Rydberg blockade on an elongated hexagonal bipyramid, at detuning Δ = 2

Among 14 atoms, the blockaded pairs are the path 1–2–…–6, the path 7–8–…–12, 1–6, 1–7, 1–13, 2–8, 2–13, 3–9, 3–13, 4–10, 4–13, 5–11, 5–13, 6–12, 6–13, 7–12, 7–14, 8–14, 9–14, 10–14, 11–14, 12–14. No such pair may be doubly excited. In units of half the Rabi frequency, H = −Σ σˣᵢ − Δk on the allowed configurations, where k counts excited atoms and Δ = 2. Bound the lowest energy E₀.

Bounds, including those on Hψ/ψ, ⟨k⟩ and the cliques' levels, are rounded outwards (lower ones down, upper ones up). Widths come from the printed bounds.

Keeping the blockade only inside the cliques {1,7}, {2,8}, {3,4,13}, {5,11}, {6,12}, {9,10,14} enlarges the space, which can only lower the energy. Each clique is then a superatom whose drive grows as √size, with lowest level −(2 + √(4 + 4×3))/2 = −3 and −(2 + √(4 + 4×2))/2 > −2.733, so E₀ ≥ −2×3 − 4×2.733 = −16.932.

Off-diagonal elements are ≤ 0, so E₀ ≥ min Hψ/ψ for any ψ > 0 (Barta). The N(k) configurations with k excitations leave at most F(k) atoms free to be excited. Take ψ = 1.21ᵏ. Then Hψ/ψ (last column) is lowest for an excited set that leaves the most free:
k | N | such a set | its free atoms | F | −k/1.21 − 2k − 1.21F ≥
0 | 1 | {} | {1…14} | 14 | −16.94
1 | 14 | {1} | {3,4,5,8…12,14} | 9 | −13.72
2 | 61 | {1,3} | {5,8,10,11,12,14} | 6 | −12.92
3 | 94 | {1,3,5} | {8,10,12,14} | 4 | −13.32
4 | 52 | {1,3,5,8} | {10,12} | 2 | −13.73
5 | 12 | {1,3,5,8,10} | {12} | 1 | −15.35
6 | 2 | {1,3,5,8,10,12} | {} | 0 | −16.96
So this ψ gives E₀ ≥ −16.96. From above, ψ = 3.3ᵏ weights the rows by N×10.89ᵏ, mostly k = 3 (2.0%), k = 4 (12.1%), k = 5 (30.5%) and k = 6 (55.3%). The unrounded weights give ⟨k⟩ ≥ 5.3877, so E₀ ≤ −(2 + 2/3.3)⟨k⟩ ≤ −14.04.

Now let ψ be any function of k. Barta gives E₀ ≥ −14.64 if every ratio r(k) = ψ(k+1)/ψ(k) has F(k)r(k) ≤ 14.64 − 2k − k/r(k−1). Rounding each down:
  r(0) = 14.64/14 → 1.045
  r(1) = (14.64 − 2 − 1/1.045)/9 → 1.298
  r(2) = (14.64 − 4 − 2/1.298)/6 → 1.516
  r(3) = (14.64 − 6 − 3/1.516)/4 → 1.665
  r(4) = (14.64 − 8 − 4/1.665)/2 → 2.118
  r(5) = (14.64 − 10 − 5/2.118)/1 → 2.279
and finally 14.64 − 12 − 6/2.279 ≈ 0.0073 ≥ 0. This is a tridiagonal eigenproblem with squared off-diagonals (k+1)F(k) = 14, 18, 18, 16, 10, 6. Rayleigh's upper bound replaces F(k) by its mean (k+1)N(k+1)/N(k), giving 14, 2²×61/14 ≈ 17.4, 3²×94/61 ≈ 13.9, 4²×52/94 ≈ 8.85, 5²×12/52 ≈ 5.77, 6²×2/12 ≈ 6.00.

Or each excited atom brings its own factor:
atoms | neighbours | factor | true occupation ≈
1…12 | 1: {2,6,7,13} | 1.35 | 0.43
13, 14 | 13: {1…6} | 0.16 | 0.0001
Of the 236 configurations, none is worse than the first of these three:
  none excited, all free: −12×1.35 − 2×0.16 ≥ −16.520
  {13} excited, {7…12,14} free: −2 − 1/0.16 − 6×1.35 − 0.16 ≥ −16.510
  {13,14} excited, none free: −4 − 2/0.16 ≥ −16.500
So E₀ ≥ −16.520, against −16.96 with one factor.

Barta's and Rayleigh's bounds, each optimized separately, with parameters counted after symmetry and widths relative to the 2.4911 that driving provably gains below −12:
  ψ(k), from the two tridiagonal eigenvalues (6 parameters): [−14.6371, −14.0911], 22%
  a factor per excited atom (2 parameters): [−16.4610, −14.1114], 94%
  × a function of k (7 parameters): [−14.6348, −14.1505], 19%
  × a factor per free atom (9 parameters): [−14.5375, −14.4413], 3.9%
  × second-neighbour pair factors (13 parameters): [−14.5114, −14.4722], 1.6%
  eigenvector (all 236 configurations): [−14.4912, −14.4911]

Eigenvectors also give E₀ ≥ −13.2334 at Δ = 1.75 and −15.7846 at 2.25. By concavity in Δ, the ground state's ⟨k⟩ lies between 4(14.4911 − 13.2334) = 5.0308 and 4(15.7846 − 14.4911) = 5.174. So a measurement finds one of the 2 maximum independent sets with probability ≥ ⟨k⟩ − 5 ≥ 0.0308 (numerically 0.38).